Proving Temple's hypothesis for ¹Σg⁺, ³Σu⁺ and ¹Σu⁺ in He₃⁴⁺ (line, R = 1.25 bohr)

Two electrons move in the continuum around fixed nuclei: He(1), He(2) and He(3) lie on a line in that order, with spacing R, where R = 1.25. In atomic units Ĥ = h₁ + h₂ + 1/r₁₂, with h = −∇²/2 − 2/r_He(1) − 2/r_He(2) − 2/r_He(3). Energies omit the nuclear repulsion, 2·4/1.25 + 4/2.5 = 8. The point group is D∞h, of whose rotations about the z axis only multiples of 45° are used to sort the states. In each of the sectors ¹Σg⁺ (totally symmetric), ³Σu⁺ (transforming like z) and ¹Σu⁺, the levels are E₀ ≤ E₁ ≤ …, with each multiplet counted once. How much repulsion must a bound on E₁ keep for Temple's inequality to bound E₀?

Bounds are rounded outwards (lower ones and ρ down, upper ones up). Gaps and widths come from the printed numbers, and the gaps are rounded up.

For a normalized ψ of K symmetrized correlated Gaussians, λ = ⟨Ĥ⟩ is an upper bound and r = (Ĥ − λ)ψ is the residual. If λ < ρ ≤ E₁, then (Ĥ − E₀)(Ĥ − ρ) ≥ 0, which gives Temple's E₀ ≥ λ − ‖r‖²/(ρ − λ). Even with half its kinetic energy, h is certified to stay above −7.6. So with T the electrons' kinetic energy and any s > 0, Ĥ + c ≥ (T + s)/2 for c = 15.2 + s/2. Dividing the product by Ĥ + c discounts the residual's short wavelengths, and gives the weighted bound E₀ ≥ λ − μ(ρ + c)/(ρ − λ) for a certified μ ≥ 2⟨r|(T + s)⁻¹|r⟩. Both norms are rounded up far enough to cover the rounding of λ.

The states of h below −0.82 are counted by the eigenvalues above 1 of its Birman–Schwinger kernel. Expanding that in 1950 Sturmians, with a bound on the rest, shows that eigenvalue number 32 is at most 0.965, so there are only 31: 6×σg + 5×σu + 4×πu + 2×πg + 2×δg + δu + φu. Gaussian orbitals |i⟩ approximate those, and 2×πu + 2×σg + πg + 2×σu + δg more, marked °, allow for correlation. Bounds on their residuals prove h ≥ Σ eᵢ|i⟩⟨i| − 0.82(1 − P), where P projects on all 43. These are the main ones used below, with their radius about the centre of charge, their mean inverse distance from each kind of centre (which shows where they sit) and their e:

orbital | √⟨r²⟩ | ⟨1/r_He(1)⟩ | ⟨1/r_He(2)⟩ | e
1σg | 0.898 | 0.94 | 1.86 | −5.338
1σu | 1.36 | 1.30 | 0.86 | −4.321
2σg | 1.42 | 1.18 | 1.26 | −3.458
3σg | 2.1 | 0.55 | 0.64 | −2.120
2σu | 2.7 | 0.53 | 0.51 | −1.792
4σg | 3.1 | 0.46 | 0.52 | −1.502
3σu | 2.4 | 0.60 | 0.54 | −1.382
4σu | 4.6 | 0.31 | 0.31 | −1.015
6σu° | 2.8 | 0.70 | 0.88 | −0.368
7σu° | 2.5 | 1.40 | 0.73 | −0.084
8σg° | 2.3 | 0.79 | 1.89 | −0.049

Without repulsion a configuration has its bare energy, the sum of its e. A state with an electron outside P is only known to lie above −5.338 − 0.82 = −6.158, a ceiling on every bound from these orbitals. Bazley's projection restores part of the repulsion: by Cauchy–Schwarz, 1/r₁₂ is at least the operator that is (Q r₁₂ Q)⁻¹ on a set Q of configurations and 0 elsewhere, so that replacement lowers every level. A bound is set either by an eigenvalue of the matrix inside Q or by something left outside. Q starts from the lowest two configurations. Each later step adds the lowest one outside if that holds the bound down, and otherwise the one that gains most at that step. The first few give a certificate: with their bare energies D on a diagonal and a rounded matrix M ≥ Q r₁₂ Q, completing squares in D + M⁻¹ − x leaves as many negative ones as there are eigenvalues below x. That is done with the exact M⁻¹ and shown rounded, without terms under 0.0005, and rounding M and x can leave it a little below the table's row for the same configurations. The conclusions use each table's last row, and not these short certificates. Each table also shows how far below λ the two bounds on E₀ fall with that ρ, rounded up.

¹Σg⁺ has 8·9/2 (σg⊗σg) + 7·8/2 (σu⊗σu) + 6·7/2 (πu⊗πu) + 3·4/2 (πg⊗πg) + 3·4/2 (δg⊗δg) + 1·2/2 (δu⊗δu) + 1·2/2 (φu⊗φu) = 99 configurations. With K = 256 (72 s), λ = −9.6233591, ‖r‖² = 0.0923, s = 2, c = 16.2 and μ = 1.95×10⁻⁶.

added to Q | its bare energy | ρ set by | ρ | ρ − λ | Temple gap | weighted gap
nothing |  | 1σg 2σg | −8.796 | 0.8273591 | 0.112 | 0.0000175
(1σg)² | −5.338 − 5.338 = −10.676 | 1σg 2σg | −8.796 | 0.8273591 | 0.112 | 0.0000175
1σg 2σg | −5.338 − 3.458 = −8.796 | (1σu)² | −8.642 | 0.9813591 | 0.0941 | 0.0000151
(1σu)² | −4.321 − 4.321 = −8.642 | Q's matrix | −8.170 | 1.4533591 | 0.0636 | 0.0000108
(2σg)² | −3.458 − 3.458 = −6.916 | Q's matrix | −8.136 | 1.4873591 | 0.0621 | 0.0000106
1σg 4σg | −5.338 − 1.502 = −6.840 | Q's matrix | −8.129 | 1.4943591 | 0.0618 | 0.0000106
1σg 8σg° | −5.338 − 0.049 = −5.387 | Q's matrix | −8.120 | 1.5033591 | 0.0614 | 0.0000105
all 99 |  | Q's matrix | −8.064 | 1.5593591 | 0.0592 | 0.0000102

Dropping the repulsion already gives ρ > λ. For the first three, with x = −8.171:

rows of M | rows of M⁻¹, to four decimals | diagonal of D + M⁻¹ − x
1.143  −0.340  0.293 | 0.9572  0.1852  −0.1063 | −1.5478
−0.340  1.446  −0.542 | 0.1852  0.8216  0.2308 | 0.1966
0.293  −0.542  1.694 | −0.1063  0.2308  0.6826 | 0.2116

The quadratic form is about −1.548(v₁ − 0.120v₂ + 0.069v₃)² + 0.219(v₃ + 0.997v₂)² + 0.0014v₂². Outside Q nothing is below 1σg 3σg at −7.458, so E₁ ≥ −8.171, against the table's −8.170.

³Σu⁺ has 8·7 (σg⊗σu) + 6·3 (πu⊗πg) + 3·1 (δg⊗δu) = 77 configurations. With K = 256 (74 s), λ = −9.03754830, ‖r‖² = 0.0809, s = 5, c = 17.7 and μ = 9.95×10⁻⁷.

added to Q | its bare energy | ρ set by | ρ | ρ − λ | Temple gap | weighted gap
nothing |  | 1σu 2σg | −7.779 | 1.25854830 | 0.0643 | 0.00000785
1σg 1σu | −5.338 − 4.321 = −9.659 | 1σu 2σg | −7.779 | 1.25854830 | 0.0643 | 0.00000785
1σu 2σg | −4.321 − 3.458 = −7.779 | Q's matrix | −7.295 | 1.74254830 | 0.0465 | 0.00000595
2σg 2σu | −3.458 − 1.792 = −5.250 | Q's matrix | −7.280 | 1.75754830 | 0.0461 | 0.00000590
2σg 6σu° | −3.458 − 0.368 = −3.826 | Q's matrix | −7.273 | 1.76454830 | 0.0459 | 0.00000588
2σg 4σu | −3.458 − 1.015 = −4.473 | Q's matrix | −7.265 | 1.77254830 | 0.0457 | 0.00000586
2σg 3σu | −3.458 − 1.382 = −4.840 | Q's matrix | −7.259 | 1.77854830 | 0.0455 | 0.00000585
all 77 |  | Q's matrix | −7.237 | 1.80054830 | 0.0450 | 0.00000579

Dropping the repulsion already gives ρ > λ. For the first three, with x = −7.281:

rows of M | rows of M⁻¹, to four decimals | diagonal of D + M⁻¹ − x
1.790  −0.515  −0.069 | 0.6016  0.1442  0.0367 | −1.7764
−0.515  2.261  −0.441 | 0.1442  0.4905  0.0789 | −0.0075
−0.069  −0.441  2.866 | 0.0367  0.0789  0.3619 | 2.3929

The quadratic form is about 2.393(v₃ + 0.015v₁ + 0.033v₂)² − 1.777(v₁ − 0.080v₂)² + 0.0014v₂². Outside Q nothing is below 1σg 2σu at −7.130, so E₁ ≥ −7.281, against the table's −7.280.

¹Σu⁺ has 8·7 (σg⊗σu) + 6·3 (πu⊗πg) + 3·1 (δg⊗δu) = 77 configurations. With K = 256 (74 s), λ = −8.67327680, ‖r‖² = 0.0863, s = 5, c = 17.7 and μ = 1.54×10⁻⁶.

added to Q | its bare energy | ρ set by | ρ | ρ − λ | Temple gap | weighted gap
nothing |  | 1σu 2σg | −7.779 | 0.89427680 | 0.0966 | 0.00001709
1σg 1σu | −5.338 − 4.321 = −9.659 | 1σu 2σg | −7.779 | 0.89427680 | 0.0966 | 0.00001709
1σu 2σg | −4.321 − 3.458 = −7.779 | 1σg 2σu | −7.130 | 1.54327680 | 0.0560 | 0.00001055
1σg 2σu | −5.338 − 1.792 = −7.130 | Q's matrix | −6.902 | 1.77127680 | 0.0488 | 0.00000939
1σu 4σg | −4.321 − 1.502 = −5.823 | Q's matrix | −6.887 | 1.78627680 | 0.0484 | 0.00000933
2σg 3σu | −3.458 − 1.382 = −4.840 | Q's matrix | −6.877 | 1.79627680 | 0.0481 | 0.00000928
2σg 7σu° | −3.458 − 0.084 = −3.542 | Q's matrix | −6.868 | 1.80527680 | 0.0479 | 0.00000925
all 77 |  | Q's matrix | −6.789 | 1.88427680 | 0.0459 | 0.00000892

Dropping the repulsion already gives ρ > λ. For the first three, with x = −6.903:

rows of M | rows of M⁻¹, to four decimals | diagonal of D + M⁻¹ − x
1.205  −0.251  −0.305 | 0.8884  0.1699  0.0915 | −1.8676
−0.251  1.210  0.191 | 0.1699  0.8686  −0.0437 | −0.0074
−0.305  0.191  2.608 | 0.0915  −0.0437  0.3973 | 0.1703

The quadratic form is about −1.868(v₁ − 0.091v₂ − 0.049v₃)² + 0.175(v₃ − 0.203v₂)² + 0.0009v₂². Outside Q nothing is below 1σg 3σu at −6.720, so E₁ ≥ −6.903, against the table's −6.902.

Below, E₀ is enclosed by λ and the smallest gap. Separate Ritz calculations bound E₁ from above. The width of E₀'s enclosure is given relative to the ionization energy (the ion's ground energy, from a separate trial function, less this level's upper bound: −5.337 + 9.623 = 4.286 for ¹Σg⁺, −5.337 + 9.037 = 3.700 for ³Σu⁺, −5.337 + 8.673 = 3.336 for ¹Σu⁺).

sector | leading configurations of E₀ → E₁ (uncertified) | E₀ | width | E₁ | E₁ − E₀
¹Σg⁺ | (1σg)² (94%) → (1σu)² (52%) | [−9.6233693, −9.6233591] | 0.00024% | [−8.064, −8.026] | [1.559, 1.598]
³Σu⁺ | 1σg 1σu (98%) → 1σu 2σg (98%) | [−9.03755409, −9.03754830] | 0.00016% | [−7.237, −7.225] | [1.800, 1.813]
¹Σu⁺ | 1σg 1σu (96%) → 1σu 2σg (75%) | [−8.67328572, −8.67327680] | 0.00027% | [−6.789, −6.700] | [1.884, 1.974]

The lowest triplet is ³Σu⁺, as the same methods give ³Σg⁺ ≥ −8.115, ³Πu ≥ −7.394, ³Πg ≥ −6.764 and at least −6.492 in every other sector.